From D towards DQG, one inequality at a time: HOSi⁺, (8e, 8o)

The model geometry is linear, with these bond lengths in Å: Si–O 1.56; O–H 0.97. H is the Coulomb Hamiltonian of 8 electrons in the 8 natural orbitals of a ¹A₁ CASSCF/cc-pVDZ solution, with 7 inner orbitals (5 a₁, 1 b₁, 1 b₂) kept full. This finite model is defined by its integrals in double precision, and its lower bounds say nothing about the continuum.

Orbitals (C2v labels; main atomic weights; outer means beyond the valence shells):
1 (a₁): mainly s (σ); O 2s 76%, Si 3p 14%
2 (a₁): σ(Si–O, O–H); O 2p 72%, H 1s 19%
3 (b₁), 4 (b₂): O 2pπ
5 (b₁), 6 (b₂): partly outer O pπ
7 (a₁): σ*(Si–O, O–H); H 1s 47%, O 2p 22%, non-valence 14%
8 (a₁): σ*(Si–O, O–H); Si 3p 35%, O 2s 17%, non-valence 27%

The determinant Φ with occupations |22220000⟩ lies at −364.1223 hartree. E is H's lowest singlet eigenvalue, in millihartree (mEh) from there, and −E will be called the correlation energy. Starting from the D lower bound, how much does each short violated inequality of type Q or G buy?

Energy bounds are rounded outwards (lower ones down, upper ones up). The gaps and percentages that follow come from the printed numbers.

⟨H⟩ is linear in the one- and two-electron density matrices (the moments), so its minimum under conditions that every state obeys is a lower bound, here certified in interval arithmetic. The minimizing moments are called the optimum. With annihilators a, occupations n = a†a and their total N, ⟨B†B⟩ ≥ 0 for any linear combination B of monomials aa (D), a†a† (Q) or a†a (G). The moments are spin-invariant, and obey the sum rules ⟨X(N − 8)⟩ = ⟨XS_z⟩ = 0 for X = 1 or a†a.

Full CI (492 ¹A₁ functions) gives a state Ψ with the leading weights |22220000⟩ 0.955, |22111100⟩ 0.0075, |22022000⟩ 0.0049, |22200200⟩ 0.0049, |21121010⟩ 0.0045, |21210110⟩ 0.0045 and occupations 1.986, 1.978, 1.972, 1.972, 0.028, 0.028, 0.021, 0.016. Ψ proves E ≤ −135.81 and is numerically exact, so a lower bound's gap to that is its own slack. D gives E ≥ −5082.9, a gap of 3643% of the correlation energy, and DQG gives E ≥ −146.33 (7.7%, in 0.2 s). Each step below finds a few monomials that expose a violation in the last optimum, imposes the condition on all their combinations (a small block of its matrix), and minimizes again. Progress is given as a share of the way from D to DQG. Moments are uncertified, and those of the D optimum include the occupations 3.857, 3.576, 0.142, 0.142, 0.009, 0.009, 0.143, 0.122.

Step 1. The optimum violates G on orbitals 1 [mainly s (σ)] and 2 [σ(Si–O, O–H)]. Take B₁ = a†₂↑a₁↓ and B₂ = a†₁↑a₂↓.
rounded mean of | Ψ | D
B₁†B₁ = n₁↓(1−n₂↑) = n₁↓ − n₁↓n₂↑ | 0.009 | −0.930
B₂†B₂ = (1−n₁↑)n₂↓ = n₂↓ − n₁↑n₂↓ | 0.005 | −1.071
B₁†B₂ = a†₁↓a₂↑a†₁↑a₂↓ = −a†₁↑a†₁↓a₂↓a₂↑ | −0.002 | 4.428
The last column's −1.071 for B₂ is already impossible, and the cross term makes it worse. For B = B₁ − B₂, ⟨B†B⟩ = −0.930 − 1.071 − 2×4.428 = −10.857, against 0.018 in Ψ. Then E ≥ −3752.3, up by 1330.6, and 27% of the way.

Step 2. The optimum violates G on orbital 1 [mainly s (σ)]. For B = a†₁↑a₁↓, B†B = (1−n₁↑)n₁↓ = n₁↓ − n₁↑n₁↓ has the mean 0.006 in Ψ, but −2.819 in that optimum. Then E ≥ −2719.9, up by 1032.4, and 48% of the way.

Step 3. The optimum violates G on orbitals 1 [mainly s (σ)] and 4 [O 2pπ]. For B = a†₁↑a₄↑, B†B = (1−n₁↑)n₄↑ = n₄↑ − n₁↑n₄↑ has the mean 0.007 in Ψ, but −1.369 in that optimum. Then E ≥ −2679.7, up by 40.2, and 49% of the way.

Step 4. The optimum violates G on orbitals 1 [mainly s (σ)] and 3 [O 2pπ]. For B = a†₁↑a₃↓, B†B = (1−n₁↑)n₃↓ = n₃↓ − n₁↑n₃↓ has the mean 0.005 in Ψ, but −2.422 in that optimum. Then E ≥ −2479.7, up by 200.0, and 53% of the way.

Step 5. The optimum violates G on orbital 2 [σ(Si–O, O–H)]. For B = a†₂↑a₂↓, B†B = (1−n₂↑)n₂↓ = n₂↓ − n₂↑n₂↓ has the mean 0.007 in Ψ, but −1.152 in that optimum. Then E ≥ −2404.1, up by 75.6, and 54% of the way.

Step 6. The optimum violates G on orbitals 1 [mainly s (σ)], 2 [σ(Si–O, O–H)] and 7, 8 [σ*(Si–O, O–H)]. Take B₁ = a†₁↑a₈↑ and B₂ = a†₂↓a₇↓.
rounded mean of | Ψ | after step 5
B₁†B₁ = (1−n₁↑)n₈↑ = n₈↑ − n₁↑n₈↑ | 0.005 | −0.216
B₂†B₂ = (1−n₂↓)n₇↓ = n₇↓ − n₂↓n₇↓ | 0.010 | −0.305
B₁†B₂ = a†₈↑a₁↑a†₂↓a₇↓ = −a†₂↓a†₈↑a₇↓a₁↑ | −0.005 | 0.783
The last column's −0.305 for B₂ is already impossible, and the cross term makes it worse. For B = B₁ − B₂, ⟨B†B⟩ = −0.216 − 0.305 − 2×0.783 = −2.087, against 0.025 in Ψ. Then E ≥ −2360.2, up by 43.9, and 55% of the way.

Step 7. The optimum violates Q on orbitals 1 [mainly s (σ)] and 2 [σ(Si–O, O–H)]. Take B₁ = a†₁↑a†₂↓ and B₂ = a†₁↓a†₂↑.
rounded mean of | Ψ | after step 6
B₁†B₁ = (1−n₁↑)(1−n₂↓) = 1 − n₁↑ − n₂↓ + n₁↑n₂↓ | 0.002 | −0.209
B₂†B₂ = (1−n₁↓)(1−n₂↑) = 1 − n₁↓ − n₂↑ + n₁↓n₂↑ | 0.002 | −0.209
B₁†B₂ = a₂↓a₁↑a†₁↓a†₂↑ = a†₁↓a†₂↑a₂↓a₁↑ | −0.001 | 0.795
The last column's −0.209 for B₁ is already impossible, and the cross term makes it worse. For B = B₁ − B₂, ⟨B†B⟩ = −0.209 − 0.209 − 2×0.795 = −2.008, against 0.006 in Ψ. Then E ≥ −2112.4, up by 247.8, and 60% of the way.

Step 8. The optimum violates Q on orbital 2 [σ(Si–O, O–H)]. For B = a†₂↑a†₂↓, B†B = (1−n₂↑)(1−n₂↓) = 1 − n₂↑ − n₂↓ + n₂↑n₂↓ has the mean 0.004 in Ψ, but −0.766 in that optimum. Then E ≥ −2088.8, up by 23.6, and 61% of the way.

Step 9. The optimum violates G on orbitals 1 [mainly s (σ)] and 3 [O 2pπ]. Take B₁ = a†₃↑a₁↓ and B₂ = a†₁↑a₃↓.
rounded mean of | Ψ | after step 8
B₁†B₁ = n₁↓(1−n₃↑) = n₁↓ − n₁↓n₃↑ | 0.012 | 0.337
B₂†B₂ = (1−n₁↑)n₃↓ = n₃↓ − n₁↑n₃↓ | 0.005 | 0.000
B₁†B₂ = a†₁↓a₃↑a†₁↑a₃↓ = −a†₁↑a†₁↓a₃↓a₃↑ | −0.002 | 1.067
In the last column B₂ has a mean square of about zero, which by Cauchy–Schwarz leaves no room for such a cross term. For B = B₁ − B₂, ⟨B†B⟩ = 0.337 + 0.000 − 2×1.067 = −1.797, against 0.021 in Ψ. Then E ≥ −1996.5, up by 92.3, and 63% of the way.

Step 10. The optimum violates G on orbitals 1 [mainly s (σ)] and 4 [O 2pπ]. Take B₁ = a†₄↑a₁↓ and B₂ = a†₁↑a₄↓.
rounded mean of | Ψ | after step 9
B₁†B₁ = n₁↓(1−n₄↑) = n₁↓ − n₁↓n₄↑ | 0.012 | −0.037
B₂†B₂ = (1−n₁↑)n₄↓ = n₄↓ − n₁↑n₄↓ | 0.005 | −0.062
B₁†B₂ = a†₁↓a₄↑a†₁↑a₄↓ = −a†₁↑a†₁↓a₄↓a₄↑ | −0.002 | 1.077
The last column's −0.062 for B₂ is already impossible, and the cross term makes it worse. For B = B₁ − B₂, ⟨B†B⟩ = −0.037 − 0.062 − 2×1.077 = −2.253, against 0.021 in Ψ. Then E ≥ −1874.2, up by 122.3, and 65% of the way.

Some later steps, taken in the same way:
step | type | the block's lowest eigenvalue | E ≥ | of the way | gap over −E
15 | G | −0.73 | −1683.3 | 69% | 1139%
20 | G | −0.36 | −1442.3 | 74% | 962%
30 | G | −0.16 | −1262.2 | 77% | 829%
40 | G | −0.080 | −1205.1 | 79% | 787%

At step 10, withdrawing the block of step 1, 2, 3, 4, 5, 6, 7, 8, 9 or 10 would cost 981.6, 112.7, under 0.1, under 0.1, under 0.1, 46.6, 220.7, 39.3, 177.3 or 122.3 mEh. After step 40, the whole matrices still have an eigenvalue of −0.26 in Q and −1.7 in G.